A one-dimensional complex ABC with contact forces

The real line holds one particle A of mass 4 and charge −1, one particle B of mass 1 and charge −1 and one particle C of mass 2 and charge 3. H = Σpᵢ²/2mᵢ + Σgᵢⱼδ(xᵢ − xⱼ) over three pairs (ħ = 1), with the charges' products g(AB) = 1, g(AC) = −3 and g(BC) = −3. Is ABC stable, and where is the bottom E of its spectrum?

Decimal bounds, including those on the margin of stability, are rounded outwards (lower ones down, upper ones up). Percentages come from the printed bounds.

A pair of reduced mass μ has the cusp exp(−κ|x|), with κ = −μg: κ(AB) = −1 × 4/5 = −4/5, κ(AC) = 3 × 4/3 = 4 and κ(BC) = 3 × 2/3 = 2. So AC is bound at −½ × 4 × 3 = −6 and BC is bound at −½ × 2 × 3 = −3.

Hall–Post: the internal kinetic energy is the sum of the pairs' relative ones with weights (mᵢ + mⱼ)/7, and each weight divides that pair's energy. Dropping the AB repulsion leaves E ≥ −6/(6/7) − 3/(3/7) = −14.

Barta: E is at least the least Hψ/ψ of any positive ψ. The product ψ of the three cusps cancels every δ, and decays in each gap at the rate a = Σκ of the pairs spanning it. With vᵢ = −∂ᵢ ln ψ/mᵢ, the three orderings up to reflection have
ordering | a | v | Hψ/ψ = −Σ½mv² | probability
ABC | 16/5, 6 | −4/5, −14/5, 3 | −32/25 − 98/25 − 9 = −71/5 | 3/26
ACB | 16/5, 6/5 | −4/5, 1, 6/5 | −32/25 − 1 − 18/25 = −3 | 15/26
BAC | 6/5, 6 | −6/5, −6/5, 3 | −18/25 − 72/25 − 9 = −63/5 | 4/13
The least value, in ABC, proves E ≥ −71/5 = −14.2000. The probabilities go as 1/Πa, and averaging gives E ≤ −471/65 ≤ −7.2461.

The v need not be a gradient. Squaring ∂ᵢ + mᵢvᵢ proves E ≥ −max Σ½mv² whenever the separation speeds of two neighbours, before and after their exchange, add up to at least −2g: −2 for AB, 6 for AC and 6 for BC. The optimum rounds to this, with v reversed and negated in mirror images.
ordering | v | Σ½mv²
ABC | −0.46, −2.53, 2.18 | 8.37605
ACB | −1.29, 1.3, 2.59 | 8.37225
BAC | −1.03, −0.96, 2.45 | 8.37615
In BAC, for instance, BA has 0.07 − 2.07 = −2 with ABC and AC has 3.41 + 2.59 = 6 with BCA. Hence E ≥ −8.37615.

For an upper bound, let the rate in a gap depend freely on the two groups that it separates: a = 4 for A–BC, 1.7 for B–AC and 5.4 for C–AB.
ordering | probability, rounded to sum to 1 | v | Σ½mv² | contacts Σga
ABC | 0.1531 | −1, −1.4, 2.7 | 10.27 | 4 − 16.2 = −12.2
ACB | 0.4865 | −1, 1.15, 1.7 | 4.768 | −12 − 5.1 = −17.1
BAC | 0.3604 | −1.7, −0.925, 2.7 | 10.45 | 1.7 − 16.2 = −14.5
The unrounded entries give E ≤ −7.7559, and sums of 3, 8 and 24 such functions give −7.8491, −7.9360 and −7.9490 (0.44 s).

Against E ≤ −7.9490, relative gaps are 76% for Hall–Post, 79% for Barta and 5.4% for the unrounded v, whose bound is −8.3746 (7 ms). Dropping the AB repulsion lowers that to −9.509. Uncertified, the optimum's multipliers (and the trial state) give probability 0.377 (0.451) to ACB, 0.399 (0.384) to BAC and 0.224 (0.165) to ABC, while ⟨δ⟩ is 0.82 (1.14) for AB, 3.91 (3.92) for AC and 1.95 (1.76) for BC.

Thresholds are −6 for B + AC, −3 for A + BC and 0 for C + AB. So ABC is stable, by at least 1.9490 and at most 2.3746, against B + AC.